Exactly solvable pieces for the spin-5/2 Heisenberg model on a bond-depleted honeycomb lattice, J = (1, 1, 1, 1)

Spins 5/2 sit on an infinite honeycomb lattice with 1/5 of its bonds removed. Its 2D cell has ten sites (A1 to A4, B1 to B4, C1, C2), and B4(0,−1) is B4 shifted by (0,−1) cells. Each cell's twelve bonds form four symmetry classes:
class 1, J₁ = 1: B1–B4, B2–B3 (making dimers)
class 2, J₂ = 1: A1–B1, A2–B2, A3–B4(0,−1), A4–B3(1,−1) (making dimers)
class 3, J₃ = 1: A1–C2, A2–C1, A3–C1, A4–C2 (making three-site paths)
class 4, J₄ = 1: A1–A2, A3–A4 (making dimers)
H = Σ J Sᵢ·Sⱼ counts each bond once, with ħ = 1. Bound the ground-state energy per site, e.

Decimal bounds are rounded outwards (lower ones down, upper ones up). Gaps and percentages come from the printed numbers.

Let cₖ be the mean of ⟨S·S⟩ over class k. The classes have 1/5, 2/5, 2/5 and 1/5 bonds per site, so e = (1/5)c₁ + (2/5)c₂ + (2/5)c₃ + (1/5)c₄. An operator inequality on a small piece, averaged over its symmetry copies, constrains c₁, c₂, c₃ and c₄ in any state. Minimizing e under such constraints gives a lower bound. A piece's sites are numbered as listed, and a sum of spins shares its letter with its quantum number.

Single bonds allow −35/4 ≤ c₁, c₂, c₃, c₄ ≤ 25/4, so e ≥ −21/2, with the optimum c = (−35/4, −35/4, −35/4, −35/4).

Stars.
(a) On the two-arm star {B1, A1, B4}, K = S₂+S₃ and T = S₁+K give S₁·K = (1/2)T(T+1) − (1/2)K(K+1) − 35/8, with minimum −15 at (K, T) = (5, 5/2) (next −25/2 at (4, 3/2), then −23/2 at (5, 7/2)). Its bonds 1–3 (class 1) and 1–2 (class 2) give c₁ + c₂ ≥ −15, which the last optimum's −35/2 violates.
(b) The two-arm star {C1, A2, A3} has the levels of (a). Its two bonds of class 3 give 2c₃ ≥ −15, which the last optimum's −35/2 violates.
(c) On the three-arm star {A1, A2, B1, C2}, K = S₂+S₃+S₄ and T = S₁+K give S₁·K = (1/2)T(T+1) − (1/2)K(K+1) − 35/8, with minimum −85/4 at (K, T) = (15/2, 5) (next −75/4 at (13/2, 4), then −65/4 at (11/2, 3)). Its bonds 1–3 (class 2), 1–4 (class 3) and 1–2 (class 4) give c₂ + c₃ + c₄ ≥ −85/4, which the last optimum's −105/4 violates.
By (a), (b) and (c), e = (1/5)(c₁ + c₂) + (1/10)(2c₃) + (1/5)(c₂ + c₃ + c₄) ≥ −3 − 3/2 − 17/4 = −35/4, now at c = (−15/2, −15/2, −15/2, −25/4).

Trial states give upper bounds.
Put A2, A3, B1, B3 and C2 down and A1, A4, B2, B4 and C1 up in every cell. Then 2 of 2, 4 of 4, 4 of 4 and 2 of 2 bonds are antiparallel, so c = (−25/4, −25/4, −25/4, −25/4) and e ≤ −15/2 = −7.5.
On each antiparallel bond, with i up and j down, now apply exp(−2iθ SˣᵢSʸⱼ), and write s = sin θ, u = cos θ. These gates commute, and a partner of spin S shortens a site's mean spin by u^(2S). Summing 2S over a site's partners gives m = 15 (A1, A2, A3, A4) and 10 (B1, B2, B3, B4, C1, C2). With g = uᵐ⁻¹, a gated bond's ⟨S·S⟩ is multiplied by gᵢgⱼ + s(gᵢ + gⱼ):
  c₁ = −(25/4)u¹⁸ − (25/2)su⁹
  c₂ = −(25/4)u²³ − (25/4)su⁹ − (25/4)su¹⁴
  c₃ = −(25/4)u²³ − (25/4)su⁹ − (25/4)su¹⁴
  c₄ = −(25/4)u²⁸ − (25/2)su¹⁴
At s = 0.08, c ≈ (−6.8706, −6.7689, −6.7689, −6.6688) and e ≤ −8.1230.

Each row keeps the pieces above it, except in the last column. Gaps run from the exact fractions above to the −8.1230 of the gated state, relative to its magnitude.
pieces added | inequalities kept for these pieces (the strongest for each left side) | e ≥ | gap | e ≥ from these and single bonds
single bonds | 8 | −10.5000 | 29% | −10.5000
stars | 6 | −8.7500 | 7.7% | −8.7500
Of the inequalities kept in all rows together, three aren't printed above, as no bound in the table needs them.

So −8.7500 ≤ e ≤ −8.1230. The gated state leaves slack 1.3605 in (a), 1.4622 in (b) and 1.0434 in (c). Multiplied by 1/5, 1/10 and 1/5, that is 43.4%, 23.3% and 33.3% of the gap of 0.6270. With e ≤ −8.1230, the inequalities above force c₁ ≤ −3.115; c₂ ≤ −4.057; −7.500 ≤ c₃ ≤ −4.365; c₄ ≤ −1.865.

Varying J₄ alone also uses:
  c₂ + c₃ ≥ −15, from equal weights on the two-arm star {A1, B1, C2}
The bound is then a broken line:
J₄ | optimal c | e ≥
0 to 1 | (−15/2, −15/2, −15/2, −25/4) | −15/2 − (5/4)J₄
1 to 2 | (−35/4, −25/4, −15/2, −15/2) | −29/4 − (3/2)J₄